A parabolic quantum dot with Dresselhaus coupling in a magnetic field

An electron in the continuum plane has H = ½π² + ½r² + 0.75(σ_xπ_x − σ_yπ_y) + σ_z, with π = p + 0.75(−y, x) for a field B = 1.5, Pauli matrices σ and ħ = m = e = 1. Enclose E, the second level with J = L_z − σ_z/2 = −5/2.

Bounds, including intermediate ones, are rounded outwards (lower ones down, upper ones up). Relative gaps and percentages come from the printed numbers.

The Fock–Darwin frequencies are Ω = √(1 + 0.5625) = 1.25 and Ω ± B/2 = 2 and 0.5. With n₊ and n₋ circular quanta, L_z = n₊ − n₋ and the energy is 1.25 + 2n₊ + ½n₋ + σ_z. The coupling raises n₊ while turning ↓ to ↑, with the squared element (0.75·2)²(n₊ + 1)/1.25 = 1.8(n₊ + 1), and raises n₋ while turning ↑ to ↓, with 0.1125(n₋ + 1). The sector is a chain with energies aᵢ and bonds bᵢ from i to i + 1:
i | n₊, n₋, spin | aᵢ | bᵢ²
0 | 0, 2, ↑ | 3.25 | 0.3375
1 | 0, 3, ↓ | 1.75 | 1.8
2 | 1, 3, ↑ | 5.75 | 0.45
3 | 1, 4, ↓ | 4.25 | 3.6
4 | 2, 4, ↑ | 8.25 | 0.5625
5 | 2, 5, ↓ | 6.75 | 5.4
6 | 3, 5, ↑ | 10.75 | 0.675
7 | 3, 6, ↓ | 9.25 | 7.2
8 | 4, 6, ↑ | 13.25 | 0.7875
9 | 4, 7, ↓ | 11.75 | 9

Cutting the chain gives upper bounds. For lower bounds, Cauchy–Schwarz trades each bond b of the tail for shifts −w and −b²/w of its two sites. If the tail then stays above ε, there are at most as many levels below ε as negative pivots dᵢ = aᵢ − ε − bᵢ²/dᵢ₊₁.

Keep 4 sites, with w alternating between 0.76 and 0.21 from b₃ on. Site 4 becomes 8.25 − 0.21 − 3.6/0.76 ≥ 3.303, and site 5 becomes 6.75 − 0.76 − 0.5625/0.21 ≥ 3.311. Every two sites these rise by 0.13 and 2.0. At ε = 3.287:
  d₃ = 0.963 − 0.76 ≈ 0.203
  d₂ = 2.463 − 0.45/0.203 ≈ 0.246251
  d₁ = −1.537 − 1.8/0.246251 ≈ −8.8466
  d₀ = −0.037 + 0.3375/8.8466 ≈ 0.0012
With one negative pivot, E ≥ 3.287. The plain cut at ε = 3.380 has
  d₃ = 0.87
  d₂ = 2.37 − 0.45/0.870 ≈ 1.8528
  d₁ = −1.63 − 1.8/1.8528 ≈ −2.6015
  d₀ = −0.13 + 0.3375/2.6015 ≈ −0.00027
With two negative pivots, E ≤ 3.380.

Keep 8 sites, with w alternating between 0.74 and 0.11 from b₇ on. Site 8 becomes 13.25 − 0.11 − 7.2/0.74 ≥ 3.4102702, and site 9 becomes 11.75 − 0.74 − 0.7875/0.11 ≥ 3.8509090. Every two sites these rise by 0.068 and 1.5. At ε = 3.2890125:
  d₇ = 5.9609875 − 0.74 ≈ 5.2209875
  d₆ = 7.4609875 − 0.675/5.2209875 ≈ 7.331701613
  d₅ = 3.4609875 − 5.4/7.331701613 ≈ 2.7244599809
  d₄ = 4.9609875 − 0.5625/2.7244599809 ≈ 4.7545245664
  d₃ = 0.9609875 − 3.6/4.7545245664 ≈ 0.2038140014
  d₂ = 2.4609875 − 0.45/0.2038140014 ≈ 0.25309208
  d₁ = −1.5390125 − 1.8/0.25309208 ≈ −8.651049
  d₀ = −0.0390125 + 0.3375/8.651049 ≈ 0.00000011
With one negative pivot, E ≥ 3.2890125. The plain cut at ε = 3.2890223 has
  d₇ = 5.9609777
  d₆ = 7.4609777 − 0.675/5.961 ≈ 7.34774
  d₅ = 3.4609777 − 5.4/7.34774 ≈ 2.72606
  d₄ = 4.9609777 − 0.5625/2.72606 ≈ 4.754636
  d₃ = 0.9609777 − 3.6/4.754636 ≈ 0.2038219
  d₂ = 2.4609777 − 0.45/0.2038219 ≈ 0.253168
  d₁ = −1.5390223 − 1.8/0.253168 ≈ −8.648926
  d₀ = −0.0390223 + 0.3375/8.648926 ≈ −0.00000011
With two negative pivots, E ≤ 3.2890223.

In exact arithmetic, with gaps relative to the oscillator energy 1.25:
sites | first w | lower | upper | relative gap | seconds
2 | 0.91 | 2.85 | 3.45 | 0.48 | 0.03
3 | 1.3 | 2.99 | 3.40 | 0.33 | 0.03
4 | 0.76 | 3.287 | 3.380 | 0.074 | 0.04
5 | 0.21 | 3.288 | 3.304 | 0.013 | 0.04
6 | 0.74 | 3.2889 | 3.2925 | 0.0029 | 0.04
8 | 0.74 | 3.2890125 | 3.2890223 | 7.8e-6 | 0.04
10 | 0.73 | 3.2890126866 | 3.2890126964 | 7.8e-9 | 0.05

The eigenstate's weights on sites 0 to 7 are about 0.3648, 0.0016, 0.0462, 0.5009, 0.0798, 0.0060, 6.1e-4 and 1.5e-5 (uncertified). They give ⟨σ_z⟩ ≈ −0.017. Second-order perturbation theory from site 0 gives 3.25 + 0.3375/1.5 ≈ 3.475, which is above the best upper bound by 15% of 1.25.

The lowest level at six values of J:
J | without the coupling | lower | upper
3/2 | 2.25 | 1.48700 | 1.48701
1/2 | 0.25 | −0.16235 | −0.16234
−1/2 | 0.75 | 0.28155 | 0.28156
−3/2 | 1.25 | 0.72837 | 0.72838
−5/2 | 1.75 | 1.17769 | 1.17770
−7/2 | 2.25 | 1.62918 | 1.62919
Of these, J = 1/2 is the lowest.